Weighted clusters for the spin-1 Heisenberg model on a four-coordinated trigonal net, J = (0.3, 0.6, 1)

Spins 1 sit on an infinite four-coordinated trigonal net. Its 3D cell has twelve sites (A1 to A12), and A10(−1,0,0) is A10 shifted by (−1,0,0) cells. Each cell's 24 bonds form three symmetry classes:
class 1, J₁ = 0.3: A1–A7, A2–A8, A3–A11, A4–A9, A5–A10(−1,0,0), A6–A12 (making dimers)
class 2, J₂ = 0.6: A1–A3, A2–A5(1,0,−1), A4–A6(0,−1,0), A7–A11(0,1,0), A8–A10, A9–A12(1,−1,0) (making dimers)
class 3, J₃ = 1: A1–A2, A1–A6(0,0,−1), A2–A4(0,0,−1), A3–A4, A3–A5, A5–A6, A7–A8(−1,0,0), A7–A12, A8–A9(0,1,−1), A9–A11(0,0,1), A10–A11, A10–A12(1,−1,0) (making hexagons)
H = Σ J Sᵢ·Sⱼ counts each bond once, with ħ = 1. Bound the ground-state energy per site, e.

Bounds are rounded outwards (lower ones down, upper ones up). Gaps and percentages come from the printed numbers.

Let c₁, c₂, c₃ be the means of ⟨S·S⟩ over each class. Then e = 0.15 c₁ + 0.3 c₂ + c₃. Adding angular momenta shows 2c₃ ≥ −3 on a two-arm star (A1, A2, A6(0,0,−1)), c₂ + 2c₃ ≥ −4 on a three-arm star (A1, A2, A3, A6(0,0,−1)) and c₁ + 2c₃ ≥ −4 on a three-arm star (A1, A2, A7, A6(0,0,−1)). Multiplying by 0.05, 0.3 and 0.15 and summing gives e ≥ −1.9500.

Any state bounds e from above. These repeat a unit along the given cell vectors, perhaps with commuting or disjoint gates on top, so that interval arithmetic can evaluate them on the infinite lattice.
optimized unit | repeated by | e ≤
twelve unentangled spins | (1,0,0) (0,1,0) (0,0,1) | −1.45 + 10⁻⁶
twelve spins with 24 commuting gates exp(−iθSᶻSᶻ), one a bond, in local axes | (1,0,0) (0,1,0) (0,0,1) | −1.6793
two 6-site clusters | (1,0,0) (0,1,0) (0,0,1) | −1.6668
two 6-site clusters joined by six 2-site gates | (1,0,0) (0,1,0) (0,0,1) | −1.7037

For Anderson's cluster bound, spread one cell's total couplings, 1.8 for c₁, 3.6 for c₂ and 12 for c₃, over the matching terms in a cluster, to make an operator W. Averaged over its symmetry copies, ⟨W⟩ = 12e in the ground state, so e ≥ λ/12 for its lowest eigenvalue λ. The weights can be tuned, and other terms added with weights that cancel over equivalent places, since neither changes that average. These are five of 38 clusters tried with tuned weights, each the best trade-off of bound and simplicity in its size range, except IV, picked as a weaker contrast:
I, A1 with its four neighbours: A1, A7, A2, A6(0,0,−1), A3
II, A1 with its four neighbours and one further site: A1, A7, A2, A6(0,0,−1), A3, A4(0,0,−1)
III, a class-2 bond with its six neighbours: A1, A3, A7, A11, A2, A5, A4, A6(0,0,−1)
IV, a class-1 bond with its six neighbours: A1, A7, A6(0,0,−1), A8(−1,0,0), A3, A11(0,1,0), A2, A12
V, a hexagon with four of its twelve neighbours: A1, A2, A8, A10, A11, A3, A4(0,0,−1), A9(0,0,−1), A4, A9(0,1,−1)

The table has certified lower bounds on e, with the number of free weights in brackets. The gap is from a row's best bound to the best trial state's energy, relative to that energy's magnitude, 1.7037.
cluster | sites | bonds by class | equal weights | tuned weights | added pair terms | added four-site terms | gap | seconds
I | 5 | 1+1+2 | −1.8714 | −1.8714 (1) | −1.8714 (2) | none free | 9.8% | <0.1
II | 6 | 1+1+3 | −1.9374 | −1.8638 (2) | −1.8631 (6) | none free | 9.4% | 0.2
III | 8 | 2+1+4 | −1.8627 | −1.8627 (1) | −1.8627 (2) | none free | 9.3% | 0.4
IV | 8 | 1+2+4 | −1.8697 | −1.8697 (1) | −1.8697 (2) | none free | 9.7% | 0.4
V | 10 | 3+2+6 | −2.0072 | −1.9639 (3) | −1.9492 (12) | not run | 14% | 32
The 8 sites of III beat the 10 of V by 0.0865.

Number the sites of II from 1 to 6. Each row's terms share its weight evenly.
for | terms | equal weight | mean in a ground state of that W | tuned weight
c₁ | 1–2 | 1.8 | −0.995 | 1.8
c₂ | 1–5 | 3.6 | −1.320 | 3.6
c₃ | 1–3 | 4 | −1.052 | 5.8
c₃ | 1–4 | 4 | −1.383 | 5.3
c₃ | 3–6 | 4 | −1.741 | 0.9
Equal weights let c₃ be −1.741 on 3–6 but −1.052 on the equivalent 1–3. Tuning gives these two terms the weights 0.90 and 5.8, and both means become −1.372 in a mixture of the tuned W's lowest states. For total Sᶻ = 0, 1, 2, 3, 4, W's lowest levels are −22.3651, −22.3651, −22.3651, −21.6254, −20.4339, and no other sector goes below the least of them. With these rounded weights, interval Cholesky factorization proves W ≥ −22.3652, so e ≥ −1.8638.

That optimum still tells apart operators that the lattice makes equivalent. Added terms equalize the set below, the best of up to four tried, using one of the four further free weights.
added terms | mean beforehand | weight
S·S on 1–6 | 0.983 | −3.3
S·S on 3–4 | 0.988 | 3.3
The five earlier weights are now 1.8, 3.6, 5.8, 6, 0.2. With this rounding, W ≥ −22.3571, so e ≥ −1.8631, a gain of 0.0007.

The best lower bound is the table's entry for III with equal weights, whose certificate isn't printed. So −1.8627 ≤ e ≤ −1.7037, which is 0.2537 to 0.4127 below the unentangled state's −1.45. Quantum Monte Carlo on 768 sites at temperature 1/20 gives an uncertified −1.7178 ± 0.0004, 91% of the way from the lower bound to the upper.
uncertified mean | optimum of cluster III | best trial state | difference × coefficient in e
c₁ | −0.9657 | −0.7682 | 0.0296
c₂ | −1.1162 | −1.0297 | 0.0260
c₃ | −1.3829 | −1.2796 | 0.1033
The last column adds up to 0.1589, which differs from cluster III's gap of 0.1590 owing to rounding.

Retuning cluster III, without added terms, at other values of J₁ gives these bounds, beside its uncertified means:
J₁ | e ≥ | c₁ | c₂ | c₃
−0.3 | −1.8645 | 0.93 | −1.09 | −1.40
−0.1 | −1.7775 | 0.76 | −1.11 | −1.41
0.1 | −1.7761 | −0.72 | −1.11 | −1.41
0.5 | −1.9659 | −1.09 | −1.11 | −1.36
0.7 | −2.0799 | −1.19 | −1.10 | −1.33
1.1 | −2.3320 | −1.33 | −1.06 | −1.28
Used as a trial state at another J₁, the original ground state has energy e + (0.5 c₁)(J₁ − 0.3), which can't be below that row's bound. Since e ≤ −1.7037, J₁ = 1.1 gives c₁ ≥ (−2.3320 + 1.7037)/0.4 ≥ −1.571 and J₁ = −0.1 gives c₁ ≤ (−1.7775 + 1.7037)/(−0.2) ≤ 0.369.